A metal ion with 7 nuclei, in a field

An electron spin 1/2 has H = 500 Sᶻ + Σ A S·I (model values, MHz) with 1 × ⁵⁹Co (I = 7/2, A = 60), 2 × ³¹P (I = 1/2, A = 20) and 4 × ³¹P (I = 1/2, A = 5). Bound the lowest energy E at M = Sᶻ + Σ Iᶻ = −3, 0 and 2.

Bounds are rounded outwards (lower ones down, upper ones up), and the pieces' minima and the coefficients in Hψ/ψ are rounded down. Gains and percentages come from the printed bounds.

A star of bonds has no sign problem, so by Perron–Frobenius each group's total spin K is maximal in the lowest state, K = (7/2, 1, 2). Give each a piece A S·K + βSᶻ − μm, with m = Sᶻ + Kᶻ. These sum to H − μM if Σβ = 500 + 2μ, and then E ≥ μM + the sum of their minima. Their lower Breit–Rabi levels are −A/4 − μm − ½√(A²(K+½)² + 2Aβm + β²), or AK/2 ± β/2 − μm in the stretched states m = ±(K+½). With μ = 0, β = (382, 90, 28) gives E ≥ −306.995 − 56.962 − 19.691 = −383.648 at every M.

Barta's bound is E ≥ min Hψ/ψ for any ψ > 0, with the off-diagonal elements made negative. View a group as 2K qubits with n up, and take ψ = Π zⁿ. To the diagonal energy, flip-flops add −Σ|A|z(2K − n)/2 with the electron up, and −Σ|A|n/(2z) with it down.

M = −3. The basis state Sᶻ = −1/2, Kᶻ = (1/2, −1, −2) gives E ≤ −(500 + 60×1/2 − 20×1 − 5×2)/2 = −250. With μ = −28 the minima are:
  A = 60, β = 458, at m = 0: −15 − ½√(240² + 458²) ≥ −273.537
  A = 20, β = 3, at m = −1/2: −5 − 14 − ½√(30² − 60 + 3²) ≥ −33.569
  A = 5, β = −17, at m = −5/2 (stretched): 5 + 8.5 − 70 ≥ −56.500
So E ≥ −273.537 − 33.569 − 56.500 + 84 = −279.606. With z = (2.09, 0.291, 0.0597), Hψ/ψ is at least:
  electron up, Σn = 3: −315.317 + 92.7n₁ + 12.91n₂ + 2.649n₃, least at (0, 0, 3): −307.37
  electron down, Σn = 4: −130 − 44.355n₁ − 44.365n₂ − 44.377n₃, least at (0, 0, 4): −307.508
So E ≥ −307.508 by Barta. Diagonalizing 21 states certifies [−279.447, −279.446], with ⟨Kᶻ⟩ ≈ (0.41, −0.97, −2.00).

M = 0. The basis state Sᶻ = −1/2, Kᶻ = (7/2, −1, −2) gives E ≤ −(500 + 60×7/2 − 20×1 − 5×2)/2 = −340. With μ = −21.5 the minima are:
  A = 60, β = 451, at m = 3: −15 + 64.5 − ½√(240² + 162360 + 451²) ≥ −275.831
  A = 20, β = 16, at m = −3/2 (stretched): 10 − 8 − 32.25 ≥ −30.250
  A = 5, β = −10, at m = −5/2 (stretched): 5 + 5 − 53.75 ≥ −43.750
So E ≥ −275.831 − 30.250 − 43.750 = −349.831. With z = (2.7, 1, 1), Hψ/ψ is at least:
  electron up, Σn = 6: −467 + 111n₁ + 20n₂ + 5n₃, least at (0, 2, 4): −407
  electron down, Σn = 7: −130 − 41.112n₁ − 20n₂ − 5n₃, least at (7, 0, 0): −417.784
So E ≥ −417.784 by Barta. Diagonalizing 30 states certifies [−349.8011, −349.8010], with ⟨Kᶻ⟩ ≈ (3.46, −0.98, −2.00).

M = 2. The basis state Sᶻ = −1/2, Kᶻ = (7/2, 1, −2) gives E ≤ −(500 + 60×7/2 + 20×1 − 5×2)/2 = −360. With μ = −8 the minima are:
  A = 60, β = 386, at m = 3: −15 + 24 − ½√(240² + 138960 + 386²) ≥ −284.921
  A = 20, β = 91, at m = 1/2: −5 + 4 − ½√(30² + 1820 + 91²) ≥ −53.443
  A = 5, β = 7, at m = −5/2 (stretched): 5 − 3.5 − 20 ≥ −18.500
So E ≥ −284.921 − 53.443 − 18.500 − 16 = −372.864. With z = (4.21, 14.6, 1), Hψ/ψ is at least:
  electron up, Σn = 8: −1056.1 + 156.3n₁ + 156n₂ + 5n₃, least at (2, 2, 4): −411.5
  electron down, Σn = 9: −130 − 37.126n₁ − 10.685n₂ − 5n₃, least at (7, 2, 0): −411.252
So E ≥ −411.5 by Barta. Diagonalizing 26 states certifies [−369.3057, −369.3056], with ⟨Kᶻ⟩ ≈ (3.49, 1.00, −2.00).

Each bound's distance from the upper end of E's enclosure, relative to that end's gain below the basis state. The last two bounds optimize a log ψ that is quadratic in the n's:
M | gain | pieces | Barta | quadratic, lower | quadratic, upper
−3 | 29.446 | 0.54% | 95.3% | −279.448 (<0.01%) | −279.446 (<0.01%)
0 | 9.801 | 0.31% | 694% | −349.8028 (0.018%) | −349.8007 (<0.01%)
2 | 9.3056 | 38% | 453% | −369.331 (0.27%) | −369.3056 (<0.01%)